One electron on the bare nuclei of C₃H₄O₃ (SMILES O=COC1CO1)

The 10 nuclei of C₃H₄O₃ are fixed by this idealized Z-matrix, in bohr and degrees:
O1
C2 O1 2.3
O3 C2 2.55 O1 126
C4 O3 2.7 C2 116 O1 0
C5 C4 2.85 O3 117 C2 95
O6 C5 2.7 C4 58 O3 105
H7 C2 2.1 O1 125 O3 180
H8 C4 2.05 O3 118 C2 −55
H9 C5 2.05 C4 119 O6 −105
H10 C5 2.05 C4 118 O6 105
One nonrelativistic electron in ℝ³ has H = −½Δ − Σ Zᵢ/rᵢ in atomic units. We enclose the deepest levels of this ion, C₃H₄O₃⁴⁵⁺.

Bounds are rounded outwards (lower ones down, upper ones up). Percentages come from the printed numbers.

Near a nucleus Z, the other 9 attract by Φ + U₁ + U₂ + …, where the multipole Uₗ has the angular mean square (Mₗrˡ)²/(2l+1), so M₁ is the field. Its 1s level should be near e = −Z²/2 − Φ. Distances are shown rounded, but all sums use them unrounded.
O1: Φ = 6/2.3 + 8/4.32 + 6/5.12 + 6/6.58 + 8/7.72 + 1/3.90 + 1/5.17 + 1/6.94 + 1/7.44 ≈ 8.308, so e ≈ −40.308. The fields, 1.1 from C2, 0.43 from O3, 0.23 from C4, 0.14 from C5 and 5 more, combine to M₁ = 1.94; M₂ = 0.569 and M₃ = 0.220.
C2: Φ = 8/2.3 + 8/2.55 + 6/4.45 + 6/6.23 + 8/6.82 + 1/2.1 + 1/5.16 + 1/6.37 + 1/7.65 ≈ 11.056, so e ≈ −29.056. The fields, 1.5 from O1, 1.2 from O3, 0.30 from C4, 0.23 from H7 and 5 more, combine to M₁ = 1.61; M₂ = 0.811 and M₃ = 0.428.
O3: Φ = 8/4.32 + 6/2.55 + 6/2.7 + 6/4.73 + 8/4.57 + 1/3.79 + 1/4.09 + 1/5.11 + 1/6.48 ≈ 10.303, so e ≈ −42.303. The fields, 0.92 from C2, 0.82 from C4, 0.43 from O1, 0.38 from O6 and 5 more, combine to M₁ = 1.51; M₂ = 0.551 and M₃ = 0.234.
C4: Φ = 8/5.12 + 6/4.45 + 8/2.7 + 6/2.85 + 8/2.69 + 1/6.24 + 1/2.05 + 1/4.24 + 1/4.22 ≈ 12.069, so e ≈ −30.069. The fields, 1.1 from O6, 1.1 from O3, 0.74 from C5, 0.31 from O1 and 5 more, combine to M₁ = 1.16; M₂ = 0.566 and M₃ = 0.313.
C5: Φ = 8/6.58 + 6/6.23 + 8/4.73 + 6/2.85 + 8/2.7 + 1/7.95 + 1/4.22 + 2×1/2.05 ≈ 10.275, so e ≈ −28.275. The fields, 1.1 from O6, 0.74 from C4, 0.36 from O3, 0.24 from H9 and 5 more, combine to M₁ = 1.81; M₂ = 0.421 and M₃ = 0.229.
O6: Φ = 8/7.72 + 6/6.82 + 8/4.57 + 6/2.69 + 6/2.7 + 1/8.33 + 1/4.04 + 1/4.06 + 1/4.05 ≈ 8.977, so e ≈ −40.977. The fields, 0.83 from C4, 0.82 from C5, 0.38 from O3, 0.13 from O1 and 5 more, combine to M₁ = 2.04; M₂ = 0.438 and M₃ = 0.122.

Cutting space into disjoint balls and their exterior, with Neumann conditions, lowers every level. For a nucleus alone in a ball of radius d, the slopes of hydrogen's regular s and p solutions at Zd give floors, in units of Z²: O (d = 0.7) has its first two levels above −0.503×64 and −0.181×64; C (d = 0.9) has its first two levels above −0.504×36 and −0.183×36; H (d = 0.6) has no level under −2.557. In O3's ball the others attract by at most Σ Z/(distance − 0.7) ≈ 8/3.62 + 6/1.85 + 6/2 + 6/4.03 + 8/3.87 + 1/3.09 + 1/3.39 + 1/4.41 + 1/5.78, which rounds up to 13.1. The exterior's potential is harmonic, so it is lowest on some ball's surface. For each ball, here are that attraction, the floors under its first two levels, and the floor under the potential on its surface.
ball | others | first | second | surface
O1 | 10.4 | −42.6 | −22.0 | −21.9
C2 | 16.2 | −34.4 | −22.8 | −22.9
O3 | 13.1 | −45.3 | −24.7 | −24.6
C4 | 17.3 | −35.5 | −23.9 | −24.0
C5 | 14.4 | −32.6 | −21.0 | −21.1
O6 | 11.3 | −43.5 | −22.9 | −22.8
H8 (the worst H) | 14.1 | −16.7 | – | −15.8
So at most 6 levels lie under ρ = −24.7, set by O3's second level, and the ground energy is at least −45.3, against −1058 for the united atom.

With that count, Temple's lower bound lies about σ²/(−24.7 − e) under the energy of a trial function with variance σ². A plain 1s has σ² ≈ M₁²/Z² + 9M₂²/2Z⁴ + 45M₃²/Z⁶. The factor 1 + Σ Uₗ(1/(lZ²) + r/((l+1)Z)), over l ≤ L, cancels those multipoles and gains about 9M₁²/4Z⁴ + 15M₂²/2Z⁶ + 525M₃²/8Z⁸.
O1: σ² ≈ 1.94²/64 + 0.569²/910 + 0.220²/5825 ≈ 0.059, and with every remainder bounded it is at most 0.060, costing 0.060/15.6 = 0.0038. Polarizing gains 0.0021 + 9.3×10⁻⁶ + 1.9×10⁻⁷, and leaves σ² ≤ 0.00053, 4.7×10⁻⁵, 3.5×10⁻⁵ for L = 1, 2, 3.
C2: σ² ≈ 1.61²/36 + 0.811²/288 + 0.428²/1037 ≈ 0.074, and with every remainder bounded it is at most 0.076, costing 0.076/4.36 = 0.017. Polarizing gains 0.0045 + 0.00011 + 7.2×10⁻⁶, and leaves σ² ≤ 0.0029, 0.00050, 0.00024 for L = 1, 2, 3.
O3: σ² ≈ 1.51²/64 + 0.551²/910 + 0.234²/5825 ≈ 0.036, and with every remainder bounded it is at most 0.037, costing 0.037/17.6 = 0.0021. Polarizing gains 0.0013 + 8.7×10⁻⁶ + 2.1×10⁻⁷, and leaves σ² ≤ 0.00036, 2.4×10⁻⁵, 1.3×10⁻⁵ for L = 1, 2, 3.
C4: σ² ≈ 1.16²/36 + 0.566²/288 + 0.313²/1037 ≈ 0.039, and with every remainder bounded it is at most 0.039, costing 0.039/5.37 = 0.0073. Polarizing gains 0.0023 + 5.1×10⁻⁵ + 3.8×10⁻⁶, and leaves σ² ≤ 0.0013, 0.00019, 6.1×10⁻⁵ for L = 1, 2, 3.
C5: σ² ≈ 1.81²/36 + 0.421²/288 + 0.229²/1037 ≈ 0.092, and with every remainder bounded it is at most 0.093, costing 0.093/3.58 = 0.026. Polarizing gains 0.0057 + 2.8×10⁻⁵ + 2.0×10⁻⁶, and leaves σ² ≤ 0.0015, 0.00037, 0.00030 for L = 1, 2, 3.
O6: σ² ≈ 2.04²/64 + 0.438²/910 + 0.122²/5825 ≈ 0.065, and with every remainder bounded it is at most 0.066, costing 0.066/16.3 = 0.0040. Polarizing gains 0.0023 + 5.5×10⁻⁶ + 5.8×10⁻⁸, and leaves σ² ≤ 0.00037, 4.4×10⁻⁵, 4.0×10⁻⁵ for L = 1, 2, 3.

Lehmann's method treats the 6 functions together: if (H−λ)(H−ρ) is negative on the span of m of them, m levels lie between λ and ρ. Terms between sites are bounded by Cauchy–Schwarz. This and Ritz's upper bounds take 0.8 s of interval arithmetic. The table has each level's enclosure without polarization, its widths before rounding as L grows, and the best enclosure.
level | near | L=0 | widths at L=1, 2, 3 | best | width/Φ
1 | O3 | [−42.3050, −42.3028] | 2×10⁻⁵, 1×10⁻⁶, 6×10⁻⁷ | [−42.3041048, −42.3041041] | 7×10⁻⁶%
2 | O6 | [−40.9807, −40.9766] | 2×10⁻⁵, 2×10⁻⁶, 2×10⁻⁶ | [−40.978920, −40.978917] | 3×10⁻⁵%
3 | O1 | [−40.3115, −40.3076] | 3×10⁻⁵, 3×10⁻⁶, 2×10⁻⁶ | [−40.309746, −40.309743] | 4×10⁻⁵%
4 | C4 | [−30.0768, −30.0694] | 0.0002, 3×10⁻⁵, 1×10⁻⁵ | [−30.07186, −30.07184] | 0.0002%
5 | C2 | [−29.074, −29.056] | 0.0006, 0.0001, 5×10⁻⁵ | [−29.06069, −29.06063] | 0.0005%
6 | C5 | [−28.302, −28.275] | 0.0004, 9×10⁻⁵, 8×10⁻⁵ | [−28.28115, −28.28106] | 0.0009%

The O levels spread over at least 1.99, from O3 up to O1. The C levels spread over at least 1.79, from C4 up to C5. To more digits C5's e is in [−28.2753047, −28.2753046], so level 6 lies between 0.00575 and 0.00585 below it. The balls' −45.3 was 7.1% too low.